Barta and Temple with polynomials for a quadratic-plus-quartic potential in a box

(a) A particle in the interval |x| < 1, with ψ = 0 on the boundary, has H = −d²/dx² + V with V = 8x² − 8x⁴ (ħ²/2m = 1). E₀ is its lowest energy. Enclose E₀.
(b) As in (a), with V = 12x² − 8x⁴.

Bounds are rounded outwards (lower ones down, upper ones up), the second level without V is rounded down, and energy variances are rounded up. Gaps and percentages come from the rounded numbers as printed.

(a) The ground state has no node, so work among even states. By symmetry all formulas are written for x > 0.

If ψ > 0 inside, Barta's inequality gives E₀ ≥ inf U, where U = Hψ/ψ.

For ψ = (1 − x²)(1 − x²/5) = 1 − 6x²/5 + x⁴/5, Hψ = 12/5 + 28x²/5 − 88x⁴/5 + 56x⁶/5 − 8x⁸/5, and
  (5 − x²)(U − 12/5) = 212x²/5 − 48x⁴ + 8x⁶ = x²(1 − x²)(40 − 8x²) + 12x²/5 ≥ 0
so E₀ ≥ 12/5 = 2.4.

For ψ = (1 − x²)(1 − x²/2 + x⁴/3) = 1 − 3x²/2 + 5x⁴/6 − x⁶/3, Hψ = 3 − 2x² − 10x⁴ + 56x⁶/3 − 28x⁸/3 + 8x¹⁰/3, and
  (1 − x)(1 + x)(6 − 3x² + 2x⁴)(U − 3) = 15x² − 75x⁴ + 118x⁶ − 56x⁸ + 16x¹⁰ = x²(x² − 1/2)²[16(x² − 5/4)² + 17] + 32x²(x² − 3/8)² + x⁴ ≥ 0
so E₀ ≥ 3.

Without V the second level of this sector is 9π²/4 > 22. As
  V = 8x² − 8x⁴ = 8x²(1 − x²) ≥ 0
H's second level is E₁ ≥ 22 = ρ. If E₁ ≥ ρ, then (H − E₀)(H − ρ) ≥ 0, so a state of mean energy η < ρ and variance σ² gives Temple's bounds η − σ²/(ρ − η) ≤ E₀ ≤ η.

For ψ = 1 − 4x²/3 + x⁴/3, (H − 3)ψ = −1/3 + 8x² − 59x⁴/3 + 40x⁶/3 − 8x⁸/3. Averaging over the normalized measure, ⟨xⁿ⟩ = 1/(n + 1). Then
  ‖ψ‖² = ⟨1 − 8x²/3 + 22x⁴/9 − 8x⁶/9 + x⁸/9⟩ = 1 − 8/9 + 22/45 − 8/63 + 1/81 = 1376/2835
  (ψ, (H − 3)ψ) = ⟨−1/3 + 76x²/9 − 274x⁴/9 + 380x⁶/9 − 27x⁸ + 8x¹⁰ − 8x¹²/9⟩ = −1/3 + 76/27 − 274/45 + 380/63 − 3 + 8/11 − 8/117 = 11248/135135
  ‖(H − 3)ψ‖² = ⟨1/9 − 16x²/3 + 694x⁴/9 − 2912x⁶/9 + 5417x⁸/9 − 5104x¹⁰/9 + 848x¹²/3 − 640x¹⁴/9 + 64x¹⁶/9⟩ = 1/9 − 16/9 + 694/45 − 416/9 + 5417/81 − 464/9 + 848/39 − 128/27 + 64/153 = 24656/89505
so η = 3 + (11248/135135)/(1376/2835) = 39003/12298 and σ² = (24656/89505)/(1376/2835) − (2109/12298)² < 0.539. Thus E₀ ≥ 39003/12298 − 0.539/(22 − 39003/12298) > 3.1428.

So 3.1428 ≤ E₀ ≤ 3.1715, a gap of 1.2% of the kinetic energy (2.49). Numerically (uncertified) E₀ ≈ 3.16407. On the same scale the lower bounds 2.4000, 3.0000 and 3.1428 miss it by 31%, 6.6% and 0.85%, and the upper by 0.30%.

(b) For ψ = (1 − x²)(1 − x²/5) = 1 − 6x²/5 + x⁴/5, Hψ = 12/5 + 48x²/5 − 112x⁴/5 + 12x⁶ − 8x⁸/5, and
  (5 − x²)(U − 12/5) = 312x²/5 − 52x⁴ + 8x⁶ = x²(1 − x²)(44 − 8x²) + 92x²/5 ≥ 0
so E₀ ≥ 12/5 = 2.4.

For ψ = (1 − x²)(1 − 18x²/25 + 12x⁴/25) = 1 − 43x²/25 + 6x⁴/5 − 12x⁶/25, Hψ = 86/25 − 12x²/5 − 356x⁴/25 + 704x⁶/25 − 384x⁸/25 + 96x¹⁰/25, and
  (1 − x)(1 + x)(25 − 18x² + 12x⁴)(U − 55/16) = 1/16 + 1405x²/16 − 3673x⁴/8 + 2981x⁶/4 − 384x⁸ + 96x¹⁰ = x²(x² − 1/2)²[96(x² − 3/2)² + 155/16] + (3321/16)x²(x² − 7/18)² + 1/16 ≥ 0
so E₀ ≥ 55/16 > 3.437.

As
  V = 12x² − 8x⁴ = x²(12 − 8x²) ≥ 0
H's second level is E₁ ≥ 22 = ρ.

For ψ = 1 − 3x²/2 + x⁴/2, (H − 4)ψ = −1 + 12x² − 28x⁴ + 18x⁶ − 4x⁸. Averaging over the normalized measure, ⟨xⁿ⟩ = 1/(n + 1). Then
  ‖ψ‖² = ⟨1 − 3x² + 13x⁴/4 − 3x⁶/2 + x⁸/4⟩ = 1 − 1 + 13/20 − 3/14 + 1/36 = 146/315
  (ψ, (H − 4)ψ) = ⟨−1 + 27x²/2 − 93x⁴/2 + 66x⁶ − 45x⁸ + 15x¹⁰ − 2x¹²⟩ = −1 + 9/2 − 93/10 + 66/7 − 5 + 15/11 − 2/13 = −809/5005
  ‖(H − 4)ψ‖² = ⟨1 − 24x² + 200x⁴ − 708x⁶ + 1224x⁸ − 1104x¹⁰ + 548x¹² − 144x¹⁴ + 16x¹⁶⟩ = 1 − 8 + 40 − 708/7 + 136 − 1104/11 + 548/13 − 48/5 + 16/17 = 84109/85085
so η = 4 + (−809/5005)/(146/315) = 76231/20878 and σ² = (84109/85085)/(146/315) − (7281/20878)² < 2.02. Thus E₀ ≥ 76231/20878 − 2.02/(22 − 76231/20878) > 3.541.

So 3.541 ≤ E₀ ≤ 3.652, a gap of 4.4% of the kinetic energy (2.54). Numerically (uncertified) E₀ ≈ 3.6337. On the same scale the lower bounds 2.400, 3.437 and 3.541 miss it by 49%, 7.7% and 3.6%, and the upper by 0.72%.